Partition function of an Ising spin glass on a sawtooth ring of 7 triangles

Spins σ = ±1 on sites a to n have H = −ΣJσσ′ over 21 bonds.
J = 1: ab, ac, an, bc, cd, ce, de, ef, eg, fg, ik, km
J = −1: gh, gi, ij, kl
J = 3: hi, jk
J = −3: am, lm, mn
Bound ln Z at kT = 2.

Bounds are rounded outwards (lower ones down, upper ones up), and the gaps between them come from the printed numbers.

As a trial state, keep only the tree ab, ac, am, ce, de, ef, eg, gi, hi, jk, km, lm, mn. Correlations multiply along it, with t₁ = tanh(1/2) = 0.4621 and t₃ = tanh(3/2) = 0.9051, so the other bonds' J⟨σσ⟩ are: an via m, t₃²; bc via a, t₁²; cd via e, t₁²; fg via e, t₁²; gh via i, t₁t₃; ij via gecamk, −t₁⁵t₃²; ik via gecam, t₁⁵t₃; kl via m, t₁t₃. Gibbs–Bogoliubov adds (3t₁² + 2t₁t₃ + t₃² + t₁⁵t₃ − t₁⁵t₃²)/T to 14 ln 2 + 8 ln cosh(1/2) + 5 ln cosh(3/2), so ln Z ≥ 16.091. Retuning the tree's correlations gives 16.460, with km moving most, to 0.76.

If a random tree contains each bond with probability ρ, then H is the mean of tree models with couplings J/ρ, and convexity bounds ln Z from above. With the two trees
ab, am, ce, de, ef, eg, gi, hi, ij, jk, kl, lm, mn
ac, an, bc, cd, de, fg, gh, hi, ik, jk, km, lm, mn
equally likely, ln Z ≤ 14 ln 2 + (15/2) ln cosh(1) + (1/2) ln cosh(3) + ln cosh(1/2) + 4 ln cosh(3/2) ≤ 17.654. Weighting all spanning trees by Π|J| makes ρ = |J| times the effective resistance: it runs from 163/418 on an to about 0.84 on hi. The unrounded values give 17.704.

Any n sites can hold Σρ ≤ n − 1, and within that limit the best ρ evens out |J|/ρ. Taking the densest part each time, and then contracting it, gives am, an, mn, with Σ|J| = 7 for two tree bonds; then hi, with Σ|J| = 3 for one tree bond; then jk, with Σ|J| = 3 for one tree bond; then lm, with Σ|J| = 3 for one tree bond; then gh, gi, ij, ik, kl, km, with Σ|J| = 6 for three tree bonds; then the rest, with Σ|J| = 9 for five tree bonds. So ln Z ≤ 14 ln 2 + 2 ln cosh(7/4) + 3 ln cosh(3/2) + 3 ln cosh(1) + 5 ln cosh(9/10) ≤ 17.545, whatever the signs.

Splitting Z by the relative signs of some spins merges them into one, which feels the sum of their fields. Each line bounds one branch's ln Z with its own best ρ, after any constant ΣJσσ′/T among the merged spins.
j = k: field −l + m; 3/2 + 13 ln 2 + 2 ln cosh(7/4) + 2 ln cosh(3/2) + 2 ln cosh(1) + 6 ln cosh(3/4) ≤ 16.8122
j = −k: field −2i + l − m; −3/2 + 13 ln 2 + 2 ln cosh(7/4) + 2 ln cosh(3/2) + 3 ln cosh(1) + 5 ln cosh(9/10) ≤ 14.4955
j = k = l: field −2m; 1 + 12 ln 2 + 2 ln cosh(7/4) + ln cosh(3/2) + 2 ln cosh(1) + 6 ln cosh(3/4) ≤ 14.764
j = k = −l: field 4m; 2 + 12 ln 2 + ln cosh(2) + 2 ln cosh(7/4) + ln cosh(3/2) + ln cosh(1) + 6 ln cosh(3/4) ≤ 16.655
j = −k = l: field −2i − 4m; −1 + 12 ln 2 + ln cosh(2) + 2 ln cosh(7/4) + ln cosh(3/2) + 2 ln cosh(1) + 5 ln cosh(9/10) ≤ 14.339
j = −k = −l: field −2i + 2m; −2 + 12 ln 2 + 2 ln cosh(7/4) + ln cosh(3/2) + 3 ln cosh(1) + 5 ln cosh(9/10) ≤ 12.447
The table sums Z over these branches and those of further splits, giving each its own retuned tree for the lower bound. The spins are picked greedily for the upper bound, in an untimed search. Gaps are relative to ln Z − 14 ln 2, which by enumeration is 6.948.
spins merged | ln Z ≥ | ln Z ≤ | gap | time
jk | 16.473 | 16.907 | 6.2% | 0.1 s
jkl | 16.484 | 16.890 | 5.8% | 0.2 s
jkla | 16.486 | 16.886 | 5.8% | 0.4 s
jklab | 16.537 | 16.822 | 4.1% | 0.7 s
jklabm | 16.537 | 16.804 | 3.8% | 1 s
jklabmn | 16.538 | 16.804 | 3.8% | 2 s
jklabmnc | 16.540 | 16.808 | 3.9% | 4 s

Of seven rings of 3 bonds, ijk is frustrated. Enumeration gives the levels −29 (×2), −25 (×24), −21 (×110), −17 (×384), … and ln Z = 16.652. Bethe's choice ρ = 1 gives 15.903, which the bounds already show to be too low. At other temperatures, without branching, ln Z is bounded as follows.
T | tree ≥ | exact | reweighted ≤
8 | 10.14 | 10.20 | 10.32
4 | 11.52 | 11.66 | 12.02
1 | 29.85 | 29.91 | 31.90
1/2 | 58.69 | 58.70 | 62.70